Two-sided bounds on the ionization energies of PNO

PNO is linear, in the order P–N–O along z. It has P–N = 1.53 Å and N–O = 1.18 Å. Ĥ is the Coulomb Hamiltonian of 10 electrons (20 more are frozen) in 9 orbitals: 2π⁴ 9σ² 3π⁴ of Hartree–Fock (RHF) in cc-pVDZ, and the 4 virtual combinations closest to the STO-3G space. Its rounded integrals define a finite-basis problem, not the continuum one. Energies are in eV, with totals counted from E(RHF) = −469.950 Eh. The Fock levels are 2π −18.41, 9σ −15.81 (84% on P), 3π −10.02 (50% on P), 4π 3.91 (45% on P), 10σ 10.75 (60% on P) and 11σ 23.48 (46% on N). Percentages are uncertified weights of orbitals on atoms and, below, of vectors in excitations i → a of the RHF determinant (only the largest are listed).

ψ is the lowest of 1386 ¹A₁ states (in C₂v). Bound the vertical ionization energies I₁ ≤ I₂ ≤ …, counted within each symmetry, to ²B₂ and ²A₁ states of PNO⁺ in the same orbitals, with trial spaces of up to n + 1 holes and n particles (1h, 2h1p, …) and sharp floors under higher levels. Bounds are rounded outwards. Widths are taken from the printed bounds; other table entries, intermediate steps and diagnostics use unrounded values.

As exceptions, the intervals for I + ε and comparisons between bounds come from the printed numbers. In the tables, the Ritz value θ₁ is an upper bound, and so is rounded up.

A converged Temple bound fixes ψ's energy at −3.4788. Counted from there, Ritz values θ_j are upper bounds on I_j. Let W be the Gram matrix of their residuals, with W₁₁ = σ₁². Let β_m be level m + 1, rounded down after an untimed diagonalization and proved by a Cholesky factorization, so that I_(m+1) ≥ β_m. If θ_m < β_m, the eigenvalues of the m×m matrix θ_j δ_jk − W_jk/√((β_m − θ_j)(β_m − θ_k)) are lower bounds on I₁ to I_m (Lehmann; Temple for m = 1).

²B₂ has 2212 states, beginning with 86% 3π hole, 79% 3π² → 4π, 90% 3π² → 4π and 47% 2π hole, and β₁ = 14.24, β₂ = 14.96 and β₃ = 15.12. The bare 3π hole has θ = 10.017 + 3.479, and 24% of its variance is from 2h1p terms; its largest part is 27% 2π² 3π → 4π². At 4h3p, θ₁ = 9.862, θ₂ = 14.315, W₁₁ = 5.446, W₂₂ = 3.432 and |W₁₂| = 0.5511. Temple gives I₁ ≥ 9.862 − 5.446/(14.24 − 9.862) ≈ 8.61. For m = 2 the diagonal is 9.862 − 5.446/5.098 = 8.79 and 14.315 − 3.432/0.645 = 8.99, and the coupling 0.5511/√(5.098×0.645) = 0.304, so I₁ ≥ 8.57 and I₂ ≥ 9.21.
space | size | ms | θ₁ | σ₁ | I₁ ≥ (m = 1) | I₁ ≥ (m = 2) | I₁ ≥ (m = 3) | I₂ without β₁
1h | 2 | 21 | 13.50 | 10.8 | −144 | – | – | ≤ 21.89
2h1p | 27 | 27 | 12.35 | 9.25 | −32.81 | – | – | ≤ 16.35
3h2p | 203 | 32 | 10.07 | 3.91 | 6.39 | – | – | ≤ 15.26
4h3p | 728 | 110 | 9.87 | 2.33 | 8.61 | 8.57 | −9.75 | [9.21, 14.32]
5h4p | 1484 | 960 | 9.769 | 0.653 | 9.673 | 9.686 | 9.689 | [12.87, 14.27]
6h5p | 2009 | 2300 | 9.7632 | 0.217 | 9.7526 | 9.7541 | 9.7543 | [14.221, 14.249]
At 4h3p, m = 3 is 16 times looser than Temple.

²A₁ has 2212 states, beginning with 79% 9σ hole, 77% 3π² → 10σ, 72% 3π² → 10σ and 79% 9σ 3π → 4π, and β₁ = 19.82, β₂ = 20.21 and β₃ = 20.38. The bare 9σ hole has θ = 15.815 + 3.479, and 11% of its variance is from 2h1p terms; its largest part is 44% 9σ 3π² → 4π². At 3h2p, Temple gives I₁ ≥ 15.579 − 4.766²/(19.82 − 15.579) ≈ 10.22.
space | size | ms | θ₁ | σ₁ | I₁ ≥ (m = 1) | I₁ ≥ (m = 2) | I₁ ≥ (m = 3)
1h | 1 | 6 | 19.30 | 10.5 | −190 | – | –
2h1p | 27 | 18 | 18.27 | 9.96 | −45.70 | – | –
3h2p | 201 | 23 | 15.58 | 4.77 | 10.22 | – | –
4h3p | 731 | 94 | 15.12 | 2.28 | 14.00 | −16.09 | –
5h4p | 1481 | 640 | 15.01 | 0.722 | 14.89 | 14.36 | 1.87
6h5p | 2011 | 1600 | 14.9981 | 0.152 | 14.9932 | 14.9936 | 14.9937
At 5h4p, m = 3 is 110 times looser than Temple.

The best bounds, including those from β, compare with Koopmans' theorem (ε is the Fock level, as rounded) as follows, for the distinct tabulated levels enclosed to within 2 eV:
state | largest part | I | width/I | Koopmans' −ε | I + ε
1 ²B₂ | 86% 3π hole | [9.7543, 9.7632] | 0.091% | 10.02 | [−0.2657, −0.2568]
2 ²B₂ | 79% 3π² → 4π | [14.24, 14.249] | 0.063% | – | –
1 ²A₁ | 79% 9σ hole | [14.9937, 14.9981] | 0.029% | 15.81 | [−0.8163, −0.8119]